A one-dimensional cluster ABCD with contact forces

The real line holds one particle A of mass 1, one particle B of mass 3, one particle C of mass 2 and a fixed centre D. H = Σpᵢ²/2mᵢ + Σgᵢⱼδ(xᵢ − xⱼ) over six pairs (ħ = 1), where g(AB) = −4, g(AC) = 2, g(AD) = −2, g(BC) = −4, g(BD) = −3 and g(CD) = −1. Is ABCD stable, and where is the bottom E of its spectrum?

Decimal bounds, including those on the margin of stability, are rounded outwards (lower ones down, upper ones up). Percentages come from the printed bounds.

A pair of reduced mass μ has the cusp exp(−κ|x|), with κ = −μg: κ(AB) = 4 × 3/4 = 3, κ(AC) = −2 × 2/3 = −4/3, κ(AD) = 2 × 1 = 2, κ(BC) = 4 × 6/5 = 24/5, κ(BD) = 3 × 3 = 9 and κ(CD) = 1 × 2 = 2. So AB is bound at −½ × 3 × 4 = −6, AD is bound at −½ × 2 × 2 = −2, BC is bound at −½ × 24/5 × 4 = −48/5, BD is bound at −½ × 9 × 3 = −27/2 and CD is bound at −½ × 2 × 1 = −1.

Share each particle's kinetic energy equally among its attractive pairs (two for A, three for B, two for C), which then have reduced masses μ(AB) = 18/11, μ(AD) = 2, μ(BC) = 36/13, μ(BD) = 9 and μ(CD) = 4. Dropping the AC repulsion leaves E ≥ −Σμg²/2 = −23379/286 ≥ −81.7448.

Barta: E is at least the least Hψ/ψ of any positive ψ. The product ψ of the six cusps cancels every δ, and decays in each gap at the rate a = Σκ of the pairs spanning it. With vᵢ = −∂ᵢ ln ψ/mᵢ, the twelve orderings up to reflection have
ordering | a | v | Hψ/ψ = −Σ½mv² | probability, rounded to sum to 1
ABCD | 11/3, 217/15, 13 | −11/3, −18/5, 11/15, 0 | −267/10 | 0.0809
ABDC | 11/3, 217/15, 82/15 | −11/3, −18/5, 0, 41/15 | −1009/30 | 0.1923
ACBD | 11/3, 59/5, 13 | −11/3, −61/15, −2/5, 0 | −47/2 | 0.0992
ACDB | 11/3, 59/5, 84/5 | −11/3, −61/15, 0, 28/5 | −703/10 | 0.0767
ADBC | 11/3, 38/3, 82/15 | −11/3, 0, 12/5, 41/15 | −137/6 | 0.2197
ADCB | 11/3, 38/3, 84/5 | −11/3, 0, −31/15, 28/5 | −1741/30 | 0.0715
BACD | 84/5, 217/15, 13 | −28/5, 7/3, 11/15, 0 | −503/10 | 0.0176
BADC | 84/5, 217/15, 82/15 | −28/5, 7/3, 0, 41/15 | −1717/30 | 0.0420
BCAD | 84/5, 38/3, 13 | −28/5, 31/15, −1/3, 0 | −1541/30 | 0.0202
BDAC | 84/5, 59/5, 82/15 | −28/5, 0, 19/3, 41/15 | −2237/30 | 0.0515
CABD | 82/15, 59/5, 13 | −41/15, −19/3, −2/5, 0 | −833/30 | 0.0665
CBAD | 82/15, 38/3, 13 | −41/15, −12/5, −1/3, 0 | −97/6 | 0.0619
The least value, in BDAC, proves E ≥ −2237/30 ≥ −74.5667. The probabilities go as 1/Πa, and averaging with their unrounded values gives E ≤ −36.5295.

The v need not be a gradient. Squaring ∂ᵢ + mᵢvᵢ proves E ≥ −max Σ½mv² whenever the separation speeds of two neighbours, before and after their exchange, add up to at least −2g: 8 for AB, −4 for AC, 4 for AD, 8 for BC, 6 for BD and 2 for CD. The centre D keeps v = 0. The optimum rounds to this, with v reversed and negated in mirror images.
ordering | v | Σ½mv²
ABCD | −5.23, −4.12, 0.86, 0 | 39.87765
ABDC | −5.31, −3.42, 0, 2.86 | 39.82225
ACBD | −4.41, −4.94, −1.92, 0 | 39.65725
ACDB | −2.75, −3.32, 0, 4.08 | 39.77325
ADBC | −4.27, 0, 2.58, 4.54 | 39.71265
ADCB | −3.02, 0, −1.32, 4.72 | 39.7202
BACD | −5.03, 1.86, 0.17, 0 | 39.71005
BADC | −4.77, 1.34, 0, 2.17 | 39.73605
BCAD | −5, 1.33, −0.98, 0 | 39.7491
BDAC | −3.82, 0, 5.34, 1.91 | 39.7945
CABD | −3.21, −6.68, −2.18, 0 | 39.7439
CBAD | −4.9, −3.23, 0.27, 0 | 39.6958
In ABDC, for instance, AB has 1.89 + 6.11 = 8 with BADC, BD has 3.42 + 2.58 = 6 with ADBC and DC has 2.86 − 0.86 = 2 with ABCD. Hence E ≥ −39.87765.

For an upper bound, let the rate in a gap depend freely on the two groups that it separates: a = 4.1 for A–BCD, 15 for B–ACD, 6.5 for C–ABD, 15.2 for D–ABC, 14.8 for AB–CD, 11.9 for AC–BD and 14.2 for AD–BC.
ordering | probability, rounded to sum to 1 | v | Σ½mv² | contacts Σga
ABCD | 0.0783 | −4.1, −107/30, −0.2, 0 | 27.53 | −16.4 − 59.2 − 15.2 = −90.8
ABDC | 0.1831 | −4.1, −107/30, 0, 3.25 | 38.05 | −16.4 − 44.4 − 6.5 = −67.3
ACBD | 0.0974 | −4.1, −3.9, −1.1, 0 | 25.43 | 8.2 − 47.6 − 45.6 = −85
ACDB | 0.0987 | −4.1, −3.9, 0, 5 | 61.12 | 8.2 − 11.9 − 45 = −48.7
ADBC | 0.1909 | −4.1, 0, 77/30, 3.25 | 28.85 | −8.2 − 42.6 − 26 = −76.8
ADCB | 0.0827 | −4.1, 0, −0.4, 5 | 46.07 | −8.2 − 14.2 − 60 = −82.4
BACD | 0.0214 | −5, 0.2, −0.2, 0 | 37.56 | −60 + 29.6 − 15.2 = −45.6
BADC | 0.0501 | −5, 0.2, 0, 3.25 | 48.08 | −60 − 29.6 − 6.5 = −96.1
BCAD | 0.0223 | −5, 0.4, −1, 0 | 38.16 | −60 + 28.4 − 30.4 = −62
BDAC | 0.0622 | −5, 0, 5.4, 3.25 | 62.64 | −45 − 23.8 + 13 = −55.8
CABD | 0.0614 | −3.25, −5.4, −1.1, 0 | 26.96 | 13 − 47.6 − 45.6 = −80.2
CBAD | 0.0515 | −3.25, −77/30, −1, 0 | 20.94 | −26 − 56.8 − 30.4 = −113.2
The unrounded entries give E ≤ −37.7460, and sums of 3, 8 and 24 such functions give −37.9409, −38.2770 and −38.5332 (1.2 s).

Against E ≤ −38.5332, relative gaps are 112% for shared kinetic energy, 94% for Barta and 3.2% for the unrounded v, whose bound is −39.7574 (30 ms). Dropping the AC repulsion lowers that to −44.594. Uncertified, the optimum's multipliers (and the trial state) give probability 0.175 (0.182) to ABDC, 0.162 (0.180) to ADBC and 0.127 (0.112) to ACDB, the trial state's three likeliest orderings, while ⟨δ⟩ is 3.92 (3.75) for AB, 1.97 (2.19) for AC, 3.69 (3.73) for AD, 5.86 (5.63) for BC, 10.66 (10.40) for BD and 4.96 (5.26) for CD.

The same bound on the fragments gives thresholds of at least −30.3982 for A + BCD, at least −27.3384 for C + ABD, −27/2 for AC + BD, at least −13.1964 for D + ABC, −58/5 for AD + BC, −7 for AB + CD and at least −2.1458 for B + ACD. So ABCD is stable, by at least 8.1350, or about 21% of |E|.